Rydberg blockade on a 16-site fragment of the simple cubic lattice, at detuning Δ = 4

Among 16 atoms, the blockaded pairs are the path 2–3–…–6, 1–4, 2–7, 3–8, 3–11, 4–12, 5–9, 5–13, 6–10, 7–8, 9–10, 11–12, 11–14, 12–13, 12–15, 13–16, 14–15, 15–16. No such pair may be doubly excited. In units of half the Rabi frequency, H = −Σ σˣᵢ − Δk on the allowed configurations, where k counts excited atoms and Δ = 4. Bound the lowest energy E₀.

Bounds, including those on Hψ/ψ, ⟨k⟩ and the cliques' levels, are rounded outwards (lower ones down, upper ones up) unless marked ≈. Widths come from the printed bounds.

Keeping the blockade only inside the cliques {1,4}, {2,7}, {3,8}, {5,9}, {6,10}, {11,12}, {13,16}, {14,15} enlarges the space, which can only lower the energy. Each clique is then a superatom whose drive grows as √size, with lowest level −(4 + √(16 + 4×2))/2 > −4.45, so E₀ ≥ −8×4.45 = −35.6.

Off-diagonal elements are ≤ 0, so E₀ ≥ min Hψ/ψ for any ψ > 0 (Barta). The N(k) configurations with k excitations leave at most F(k) atoms free to be excited. Take ψ = 2.2ᵏ. Then Hψ/ψ (last column) is lowest for an excited set that leaves the most free:
k | N | such a set | its free atoms | F | −k/2.2 − 4k − 2.2F ≥
0 | 1 | {} | {1…16} | 16 | −35.2
1 | 16 | {1} | {2,3,5…16} | 14 | −35.26
2 | 99 | {2,8} | {1,4,5,6,9…16} | 12 | −35.31
3 | 307 | {1,2,8} | {5,6,9…16} | 10 | −35.37
4 | 517 | {1,12,14,16} | {2,3,5…10} | 8 | −35.42
5 | 481 | {1,2,6,8,9} | {11…16} | 6 | −35.48
6 | 240 | {1,2,8,12,14,16} | {5,6,9,10} | 4 | −35.53
7 | 60 | {2,6,8,9,11,13,15} | {1,4} | 2 | −35.59
8 | 6 | {1,2,5,8,10,12,14,16} | {} | 0 | −35.64
So this ψ gives E₀ ≥ −35.64. From above, ψ = 4.9ᵏ weights the rows by N×24.01ᵏ, mostly k = 6 (4.7%), k = 7 (27.9%) and k = 8 (67.0%). The unrounded weights give ⟨k⟩ ≥ 7.61545, so E₀ ≤ −(4 + 2/4.9)⟨k⟩ ≤ −33.57.

Now let ψ be any function of k. Barta gives E₀ ≥ −35.6 if every ratio r(k) = ψ(k+1)/ψ(k) has F(k)r(k) ≤ 35.6 − 4k − k/r(k−1). Rounding each down:
  r(0) = 35.6/16 → 2.225
  r(1) = (35.6 − 4 − 1/2.225)/14 → 2.225
  r(2) = (35.6 − 8 − 2/2.225)/12 → 2.225
  r(3) = (35.6 − 12 − 3/2.225)/10 → 2.225
  r(4) = (35.6 − 16 − 4/2.225)/8 → 2.225
  r(5) = (35.6 − 20 − 5/2.225)/6 → 2.225
  r(6) = (35.6 − 24 − 6/2.225)/4 → 2.225
  r(7) = (35.6 − 28 − 7/2.225)/2 → 2.226
and finally 35.6 − 32 − 8/2.226 ≈ 0.0061 ≥ 0. This is a tridiagonal eigenproblem with squared off-diagonals (k+1)F(k) = 16, 28, 36, 40, 40, 36, 28, 16. Rayleigh's upper bound replaces F(k) by its mean (k+1)N(k+1)/N(k), giving 16, 2²×99/16 ≈ 24.8, 3²×307/99 ≈ 27.9, 4²×517/307 ≈ 26.9, 5²×481/517 ≈ 23.3, 6²×240/481 ≈ 18.0, 7²×60/240 ≈ 12.3, 8²×6/60 ≈ 6.40.

Barta's and Rayleigh's bounds, each optimized separately, with parameters counted after symmetry and widths relative to the 2.1045 that driving provably gains below −32:
  ψ(k), from the two tridiagonal eigenvalues (8 parameters): [−35.5960, −33.5754], 96.0%
  a factor per excited atom (9 parameters): [−35.5960, −34.1045], 71%
  × a function of k (16 parameters): [−34.9610, −34.1045], 41%
  × a factor per free atom (24 parameters, 0.2 s): [−34.1247, −34.1045], 0.96%
  × second-neighbour pair factors (36 parameters, 0.3 s): [−34.1129, −34.1045], 0.40%
  eigenvector (all 1727 configurations): [−34.1046, −34.1045]

With 36 parameters, the ψ found by minimizing ⟨H⟩ has min Hψ/ψ ≈ −41.45, while Barta's best ψ has ⟨H⟩ ≈ −34.07.

Eigenvectors also give E₀ ≥ −32.2271 at Δ = 3.75 and −35.9944 at 4.25. By concavity in Δ, the ground state's ⟨k⟩ lies between 4(34.1045 − 32.2271) = 7.5096 and 4(35.9944 − 34.1045) = 7.5596. So a measurement finds one of the 6 maximum independent sets with probability ≥ ⟨k⟩ − 7 ≥ 0.5096 (numerically 0.62).